Keeping one direction of a positive remainder for a sum of exponentials

(a) A particle in three dimensions has H = −∇² + V with V = −20e^(−r) − 16e^(−2r) (ħ²/2m = 1). E₀ is its lowest energy. Compare V with a solvable potential, then improve that bound by the Cauchy–Schwarz inequality.
(b) As in (a), with V = −36e^(−r) − 16e^(−2r).

Bounds are rounded outwards (lower ones down, upper ones up). Percentages come from the rounded numbers as printed.

(a) The ground state has no node, so work among s states. On u = rψ, with u(0) = 0, H acts as −u″ + Vu. Put z = 1 − e^(−r) ∈ (0, 1), so that z′ = 1 − z and V = −36 + 52z − 16z².

With the Hulthén potential V₀ = −4/z, H₀ has levels eₙ = −(4 + (n + 1)²)²/(2n + 2)² while (n + 1)² < 4, and a continuum from −4. It has φ = z e^(−3r/2) at energy e₀ = −25/4 and a gap Δ = 9/4 above it. The remainder P = V − V₀ + 9 is nonnegative,
  z(V − V₀ + 9) = 4 − 27z + 52z² − 16z³ = (z − 1/4)²(28 − 16z) + 16(z − 3/8)² ≥ 0
and dropping it gives E₀ ≥ −25/4 − 9 = −61/4.

Keep instead P ≥ |Pφ⟩⟨Pφ|/⟨P⟩ and H₀ ≥ e₀ + Δ(1 − |φ⟩⟨φ|). Their sum exceeds e₀ by at least the lower eigenvalue δ of a 2 × 2 matrix on the span of φ and Pφ, with trace Δ + ⟨P²⟩/⟨P⟩ and determinant Δ⟨P⟩. Averaging over the normalized φ², ⟨zⁿ⁺¹⟩/⟨zⁿ⟩ = (n + 3)/(n + 6), so ⟨1/z²⟩ = 10, ⟨1/z⟩ = 5/2, ⟨z⟩ = 1/2, ⟨z²⟩ = 2/7, ⟨z³⟩ = 5/28 and ⟨z⁴⟩ = 5/42. Then
  ⟨P⟩ = ⟨4/z − 27 + 52z − 16z²⟩ = 10 − 27 + 26 − 32/7 = 31/7
  ⟨P²⟩ = ⟨16/z² − 216/z + 1145 − 2936z + 3568z² − 1664z³ + 256z⁴⟩ = 160 − 540 + 1145 − 1468 + 7136/7 − 2080/7 + 640/21 = 1045/21
  trace = 9/4 + (1045/21)/(31/7) = 5017/372 and determinant = 279/28
so E₀ ≥ −61/4 + δ = −61/4 + 5017/744 − √((5017/744)² − 279/28) > −14.466. From above, φ itself gives E₀ ≤ −61/4 + 31/7 = −303/28 < −10.821.

Take u = (1 + 6z)φ with φ = z e^(−3r), so that u′/φ = 1/z + 8 − 30z. Averaging over the normalized φ², ⟨zⁿ⁺¹⟩/⟨zⁿ⟩ = (n + 3)/(n + 9), so ⟨1/z²⟩ = 28, ⟨1/z⟩ = 4, ⟨z⟩ = 1/3, ⟨z²⟩ = 2/15, ⟨z³⟩ = 2/33 and ⟨z⁴⟩ = 1/33. Then
  norm = ⟨1 + 12z + 36z²⟩ = 1 + 4 + 24/5 = 49/5
  kinetic = ⟨1/z² + 16/z + 4 − 480z + 900z²⟩ = 28 + 64 + 4 − 160 + 120 = 56
  potential = ⟨−36 − 380z − 688z² + 1680z³ − 576z⁴⟩ = −36 − 380/3 − 1376/15 + 1120/11 − 192/11 = −9352/55
and E₀ ≤ (56 − 9352/55)/(49/5) = −128/11 < −11.636.

So −14.466 ≤ E₀ ≤ −11.636, a gap of 24% of the binding energy. Numerically (uncertified) E₀ ≈ −11.6583. On the same scale the lower bounds −15.250 and −14.466 miss it by 31% and 24%, and the upper bounds −10.821 and −11.636 by 7.2% and 0.19%. The projection recovers 22% of what dropping P lost. Temple's inequality can't use this φ and this gap, because ⟨P⟩ ≥ Δ.

(b) Put z = 1 − e^(−r) ∈ (0, 1), so that z′ = 1 − z and V = −52 + 68z − 16z².

With the Hulthén potential V₀ = −5/z, H₀ has levels eₙ = −(5 + (n + 1)²)²/(2n + 2)² while (n + 1)² < 5, and a continuum from −5. It has φ = z e^(−2r) at energy e₀ = −9 and a gap Δ = 63/16 above it. The remainder P = V − V₀ + 17 is nonnegative,
  z(V − V₀ + 17) = 5 − 35z + 68z² − 16z³ = (z − 1/4)²(44 − 16z) + 16(z − 3/8)² ≥ 0
and dropping it gives E₀ ≥ −9 − 17 = −26.

Averaging over the normalized φ², ⟨zⁿ⁺¹⟩/⟨zⁿ⟩ = (n + 3)/(n + 7), so ⟨1/z²⟩ = 15, ⟨1/z⟩ = 3, ⟨z⟩ = 3/7, ⟨z²⟩ = 3/14, ⟨z³⟩ = 5/42 and ⟨z⁴⟩ = 1/14. Then
  ⟨P⟩ = ⟨5/z − 35 + 68z − 16z²⟩ = 15 − 35 + 204/7 − 24/7 = 40/7
  ⟨P²⟩ = ⟨25/z² − 350/z + 1905 − 4920z + 5744z² − 2176z³ + 256z⁴⟩ = 375 − 1050 + 1905 − 14760/7 + 8616/7 − 5440/21 + 128/7 = 2342/21
  trace = 63/16 + (2342/21)/(40/7) = 5629/240 and determinant = 45/2
so E₀ ≥ −26 + δ = −26 + 5629/480 − √((5629/480)² − 45/2) > −25.00. From above, φ itself gives E₀ ≤ −26 + 40/7 = −142/7 < −20.28.

Take u = (1 + 7z)φ with φ = z e^(−4r), so that u′/φ = 1/z + 9 − 42z. Averaging over the normalized φ², ⟨zⁿ⁺¹⟩/⟨zⁿ⟩ = (n + 3)/(n + 11), so ⟨1/z²⟩ = 45, ⟨1/z⟩ = 5, ⟨z⟩ = 3/11, ⟨z²⟩ = 1/11, ⟨z³⟩ = 5/143 and ⟨z⁴⟩ = 15/1001. Then
  norm = ⟨1 + 14z + 49z²⟩ = 1 + 42/11 + 49/11 = 102/11
  kinetic = ⟨1/z² + 18/z − 3 − 756z + 1764z²⟩ = 45 + 90 − 3 − 2268/11 + 1764/11 = 948/11
  potential = ⟨−52 − 660z − 1612z² + 3108z³ − 784z⁴⟩ = −52 − 180 − 1612/11 + 15540/143 − 1680/143 = −40272/143
and E₀ ≤ (948/11 − 40272/143)/(102/11) = −274/13 < −21.07.

So −25.00 ≤ E₀ ≤ −21.07, a gap of 18% of the binding energy. Numerically (uncertified) E₀ ≈ −21.294. On the same scale the lower bounds −26.00 and −25.00 miss it by 22% and 17%, and the upper bounds −20.28 and −21.07 by 4.8% and 1.1%. The projection recovers 21% of what dropping P lost. Temple's inequality can't use this φ and this gap, because ⟨P⟩ ≥ Δ.